Adsorbed layer on the square lattice, with a hard core, V₆ and V₇

The infinite square lattice consists of the integer points (x, y), with metric R² = x² + y². Each site has an occupation n = 0 or 1, and H = Σ V nᵢnⱼ, counting each pair once, with couplings labelled by symmetry class. No two particles may form a pair of class 1, 2, 3, 4 or 5. The particles model adatoms on the hollow sites of an fcc(100) face, ignoring any lower symmetry of the substrate.

class | R² | example | pairs per site
1 | 1 | (0,0) to (1,0) | 2
2 | 2 | (0,0) to (1,1) | 2
3 | 4 | (0,0) to (2,0) | 2
4 | 5 | (0,0) to (2,1) | 4
5 | 8 | (0,0) to (2,2) | 2
6 | 9 | (0,0) to (3,0) | 2
7 | 10 | (0,0) to (3,1) | 4

Bound the least energy per site E₀ at each coverage θ from 0 to close packing, for (V₆, V₇) = (20, 9), (3, −2) and (10, 7).

With spatial averages θ = ⟨n⟩ and P = ⟨nᵢnⱼ⟩, the energy per site is E = 2V₆P₆ + 4V₇P₇. An inequality that holds in every state of a small cluster can be averaged over all the cluster's symmetry images. That makes it a linear constraint on these moments in any configuration, periodic or not. Below, a, b, c, … are the values on a cluster's sites, in order, and brackets give the classes of their pairs. Coexisting domains of two structures attain the chord between their points (θ, E). Kanamori's method proves a chord to be E₀ by writing E minus the chord as a sum of nonnegative terms.

For (20, 9), E = 40P₆ + 36P₇. A search of periodic cells suggests these structures, with moments (θ, P₆, P₇):
I: the empty lattice; (0, 0, 0); E = 0
II: particles only where 3x + 2y ≡ 0 mod 12 (12-site cell); (1/12, 0, 0); E = 0
III: particles only where 3x − y ≡ 0 mod 10 (10-site √10×√10 cell); (1/10, 0, 1/20); E = 9/5
IV: particles only where 3x − y ≡ 0 mod 9 (9-site cell); (1/9, 1/18, 1/36); E = 29/9

Chord I–II is exact, as E = 40P₆ + 36P₇ ≥ 0.
On the 12-site cluster a (0,−1), b (1,−1), c (−1,0), d (0,0), e (1,0), f (2,0), g (−1,1), k (0,1), l (1,1), m (2,1), o (0,2), p (1,2) [58 pairs excluded; ao, bp, cf, gm in class 6; ap, bo, cm, fg in 7], the integer N = a+b+c+d+e+f+g+k+l+m+o+p has ⟨N⟩ = 12θ and ⟨N²⟩ = 12θ + 8P₆ + 8P₇, so (N−1)(N−2) ≥ 0 gives L₁ = 1 − 12θ + 4P₆ + 4P₇ ≥ 0.
Chord II–III is exact, as E − (108θ − 9) = 9L₁ + 4P₆ ≥ 0.
On the 4-site cluster a (0,−1), b (0,0), c (3,0), d (0,1) [ab, ad, bd excluded; bc in 6; ac, cd in 7], N = a+b−c+d has ⟨N⟩ = 2θ and ⟨N²⟩ = 4θ − 2P₆ − 4P₇, so N(N−1) ≥ 0 gives L₂ = θ − P₆ − 2P₇ ≥ 0.
Chord III–IV is exact, as E − (128θ − 11) = 11L₁ + 4L₂ ≥ 0.
On a (0,0), b (1,0), c (2,0), d (0,1), e (1,1), f (2,1), g (0,2), k (1,2), l (2,2) [all pairs excluded], only one particle fits, so L₃ = 1 − 9θ ≥ 0.
Also 1/9 − θ = (1/9)L₃, so IV is close-packed.

So at chemical potential μ the ground state has θ = 1/12 for 0 < μ < 108 and θ = 1/10 for 108 < μ < 128. A linear program at fixed θ also bounds E₀, starting from the range that the one-site moment leaves each term alone (Fréchet's inequalities). The table gives its bound at the θ of II, III and IV as larger clusters are admitted, and the worst gap there, relative to |E| = 29/9 of IV.

θ | 1/12 | 1/10 | 1/9 | gap
each term alone (Fréchet) | 0 | 0 | 0 | 100%
plus L on ≤ 4 sites | 0 | 0 | 0 | 100%
plus L on ≤ 9 sites | 0 | 0 | 0 | 100%
plus L on ≤ 12 sites | 0 | 9/5 | 29/9 | 0

For (3, −2), E = 6P₆ − 8P₇. The candidates are:
I: θ = 0, E = 0
III: θ = 1/10, E = −2/5
IV: θ = 1/9, E = 1/9

Chord I–III is exact, as E + 4θ = 4L₂ + 10P₆ ≥ 0.
Chord III–IV is exact, as E − (46θ − 5) = 5L₁ + 14L₂ ≥ 0.
So θ = 1/10 for −4 < μ < 46. At θ = 1/10 the linear program's bound, with Fréchet's inequalities always kept, drops from −2/5 to −4/5 without L₂. No other single L matters there.

For (10, 7), E = 20P₆ + 28P₇. The candidates are:
I: θ = 0, E = 0
II: θ = 1/12, E = 0
IV: θ = 1/9, E = 17/9

Chord I–II is exact, as E = 20P₆ + 28P₇ ≥ 0.
On a (0,−1), b (1,−1), c (2,−1), d (−1,0), e (0,0), f (1,0), g (2,0), k (−1,1), l (0,1), m (1,1), o (2,1), p (0,2), r (1,2), s (2,2), add these lines, whose means follow the arrows:
  −(a + b + d + e + f + g + k + l + m + o + p + r) → −12θ
  ap + br + dg + ko − cs → 3P₆
  ar + bp + cd + do + gk + ks → 6P₇
Over 34 allowed states the least sum is −1, so L₄ = 1 − 12θ + 3P₆ + 6P₇ ≥ 0.
Chord II–IV is exact, as E − (68θ − 17/3) = 3L₁ + (8/3)L₄ ≥ 0.
So θ = 1/12 for 0 < μ < 68. At θ = 1/9 the linear program's bound drops from 17/9 to 14/9 without L₁ and 5/3 without L₄. No other single L matters there.

The searches whose results were kept took 0.2 s, with candidate clusters and inequalities already listed.